Electrons at fillings 1/5, 3/8 and 4/7 of bilayer graphene's N = 2 Landau level, with Yukawa repulsion

Spin-polarized electrons on the infinite plane are confined to bilayer graphene's N = 2 Landau level, with ν particles per flux quantum. Lengths are in magnetic lengths ℓ, and energies in e²/ℓ. The pair potential is v(r) = exp(−r)/r, with transform v̂(k) = 2π/√(k² + 1). The level's form factor is F = 1 − (1/2)x + (1/16)x², with x = k². We bound ε, the least interaction energy per particle less the uniform mean field, in this projected model.

Bounds are rounded outwards: lower ones and their terms down, and upper ones (the trial states' energies) up. Gaps and percentages come from the printed numbers.

The guiding centres Rⱼ have a structure factor s = ⟨|Σⱼ exp(ik·Rⱼ)|²⟩/N ≥ 0, averaged over angles and without the mean density's peak. Write x = k² and [f] = ∫s f exp(−x/2) dx. A particle has on average aₘ = 2ν − 2(−1)ᵐ + [Lₘ] ≥ 0 partners of relative angular momentum m, with Laguerre's Lₘ(x). The statistics make aₘ = 0 for even m. Pairs of holes can't be negative in number either, so aₘ ≥ 8 − 4/ν for odd m. With U = (1 − (1/2)x + (1/16)x²)² v̂/(4π), ε = ε₀ + [U]/2, where ε₀ = −½∫U exp(−x/2) dx = −0.15070, rounded down. Since s ≥ 0, any W ≤ U has [W] ≤ [U]. A certificate is a W whose moment the constraints bound from below. Interval arithmetic proves each inequality for all x > 0.

Those are the pair constraints. For three-fermion operators O, ⟨O†O + OO†⟩ ≥ 0 gives matrix conditions on the same unknowns. T2 is for a pair with odd m and a hole with angular momentum j about it, up to some m + j. Its diagonal is aₘ/4 + [ψ] ≥ 1, where ψ = 2(i!/(i + l)!) xˡ Lᵢ⁽ˡ⁾(x)² exp(−x/2), i = min(m, j) and l = |m − j|. T1 is for three particles, up to some total angular momentum, and starts with 3a₁ + a₃ ≥ 16 − 16/(3ν).

ν = 1/5.
W = 0.1537L₀ + 0.0871L₁ + 0.0544L₂ + 0.0139L₃ + 0.0179L₄ + 0.0032L₅ = 0.3302 − 0.3252x + 0.2355x²/2 − 0.1175x³/6 + 0.0339x⁴/24 − 0.0032x⁵/120 ≤ U

x | 0.5 | 1 | 1.5 | 2 | 4 | 5.7 | 10 | 13.8
U | 0.2393 | 0.1119 | 0.0483 | 0.0180 | 0 | 0.0063 | 0.7632 | 4.683
W | 0.1947 | 0.1046 | 0.0482 | 0.0159 | −0.0056 | 0.0061 | 0.7282 | 4.682

So [W] = 0.2436 − 0.6604ν + 0.0871a₁ + 0.0139a₃ + 0.0032a₅, and ε ≥ −0.15070 + 0.05576 = −0.09494.

ν = 3/8.
W = 0.0783L₀ + 0.0405L₁ + 0.0278L₂ + 0.0115L₄ + 0.0009L₅ = 0.159 − 0.1466x + 0.1058x²/2 − 0.055x³/6 + 0.016x⁴/24 − 0.0009x⁵/120 ≤ U

x | 0.5 | 1 | 2.6 | 4 | 7.1 | 10 | 15 | 21.9
U | 0.2393 | 0.1119 | 0.0040 | 0 | 0.0634 | 0.7632 | 7.149 | 41.90
W | 0.0978 | 0.0568 | 0.0039 | −0.0047 | 0.0628 | 0.7330 | 6.980 | 41.61

So [W] = 0.1524 − 0.318ν + 0.0405a₁ + 0.0009a₅, and ε ≥ −0.15070 + 0.01657 = −0.13413.

ν = 4/7.
W = 0.069L₀ + 0.0359L₁ + 0.0261L₂ + 0.0115L₄ + 0.0009L₅ = 0.1434 − 0.1386x + 0.1041x²/2 − 0.055x³/6 + 0.016x⁴/24 − 0.0009x⁵/120 ≤ U

x | 0.5 | 1 | 2 | 2.9 | 4 | 6.3 | 10 | 15
U | 0.2393 | 0.1119 | 0.0180 | 0.0014 | 0 | 0.0202 | 0.7632 | 7.149
W | 0.0860 | 0.0483 | 0.0115 | 0.0012 | −0.0019 | 0.0198 | 0.7124 | 6.893

So [W] ≥ 0.01251 + 0.0359(a₁ − 1) + 0.0009(a₅ − 1), and ε ≥ −0.15070 + 0.00625 = −0.14445.

Upper bounds come from Hartree–Fock states. Uniform occupation gives νε₀, and each density wave adds its direct energy less its exchange. Laughlin's 1/p state has aₘ = 0 for m < p, so its energy is at most the largest that the constraints then allow. Each crystal starts as named and is iterated towards self-consistency, which changes its pattern where marked. Three crystals that converged poorly are left out.

State | ν = 1/5 | ν = 3/8 | ν = 4/7
uniform occupation | −0.0301 | −0.0565 | −0.0861
stripes | −0.0719 (period 4.8) | −0.1005 (period 4.1) | −0.1173 (period 4)
triangular Wigner crystal | −0.0863 | −0.1105 | −0.1228 (of holes)
triangular crystal of 2-particle bubbles | −0.0780 (relaxed to a honeycomb) | −0.0934 | −0.1146 (of holes)
Laughlin fluid | −0.0710 (1/5) | – | –
triangular crystal of 3-particle bubbles | – | −0.0722 | −0.1030 (of holes)
domains of Laughlin's 1/3 and 2/3 | – | −0.0895 | −0.1013

Optimized lower bounds follow, first from the pair constraints up to a given m, and last with one group of them left out.

Constraints | ν = 1/5 | ν = 3/8 | ν = 4/7 | Time
s ≥ 0 alone | −0.1507 | −0.1507 | −0.1507 | –
m ≤ 1 | −0.1465 | −0.1505 | −0.1507 | 0.02 s
m ≤ 3 | −0.1199 | −0.1447 | −0.1492 | 0.05 s
m ≤ 5 | −0.0949 | −0.1340 | −0.1443 | 0.07 s
m ≤ 7 | −0.0935 | −0.1332 | −0.1439 | 0.05 s
m ≤ 11 | −0.0935 | −0.1331 | −0.1439 | 0.08 s
m ≤ 15 | −0.0934 | −0.1328 | −0.1438 | 0.1 s
m ≤ 19 | −0.0932 | −0.1328 | −0.1438 | 0.1 s
pairs and T1 to 15 | −0.0932 | −0.1325 | −0.1430 | 0.2 s
pairs and T2 to 4 | −0.0932 | −0.1328 | −0.1438 | 0.1 s
pairs and T2 to 10 | −0.0930 | −0.1303 | −0.1375 | 0.5 s
pairs and T1 to 15 and T2 to 16 | −0.0921 | −0.1287 | −0.1367 | 1.4 s
m ≤ 19 without the statistics' zeros | −0.0934 | −0.1335 | −0.1442 | –
m ≤ 19 without aₘ ≥ 0 | −0.1472 | −0.1479 | −0.1438 | –
m ≤ 19 without hole pairs | – | – | −0.1488 | –

With gaps relative to the best trial state's gain over uniform occupation:
At ν = 1/5, −0.0921 ≤ ε ≤ −0.0863 (10%); T1 and T2 close 16% of the gap that pairs leave.
At ν = 3/8, −0.1287 ≤ ε ≤ −0.1105 (34%); T1 and T2 close 18% of the gap that pairs leave.
At ν = 4/7, −0.1367 ≤ ε ≤ −0.1228 (38%); T1 and T2 close 34% of the gap that pairs leave.

The first amplitudes at the relaxations' optima are uncertified, and 0 means under 0.0005.

m | 1 | 3 | 5 | 7
pseudopotential Vₘ | 0.120 | 0.0330 | 0.0135 | 0.00443
ν = 1/5: aₘ with pair constraints | 0 | 0 | 0 | 0.83
with T1 and T2 | 0 | 0 | 0.06 | 2.07
in the best trial state | 0.01 | 0.17 | 0.71 | 1.38
ν = 3/8: aₘ with pair constraints | 0 | 2.34 | 0.72 | 4.80
with T1 and T2 | 0 | 2.53 | 1.71 | 1.44
in the best trial state | 0.46 | 1.80 | 2.13 | 1.34
ν = 4/7: aₘ with pair constraints | 1.00 | 3.62 | 1.70 | 3.42
with T1 and T2 | 1.18 | 3.31 | 2.33 | 1.65
in the best trial state | 1.55 | 2.66 | 2.56 | 1.95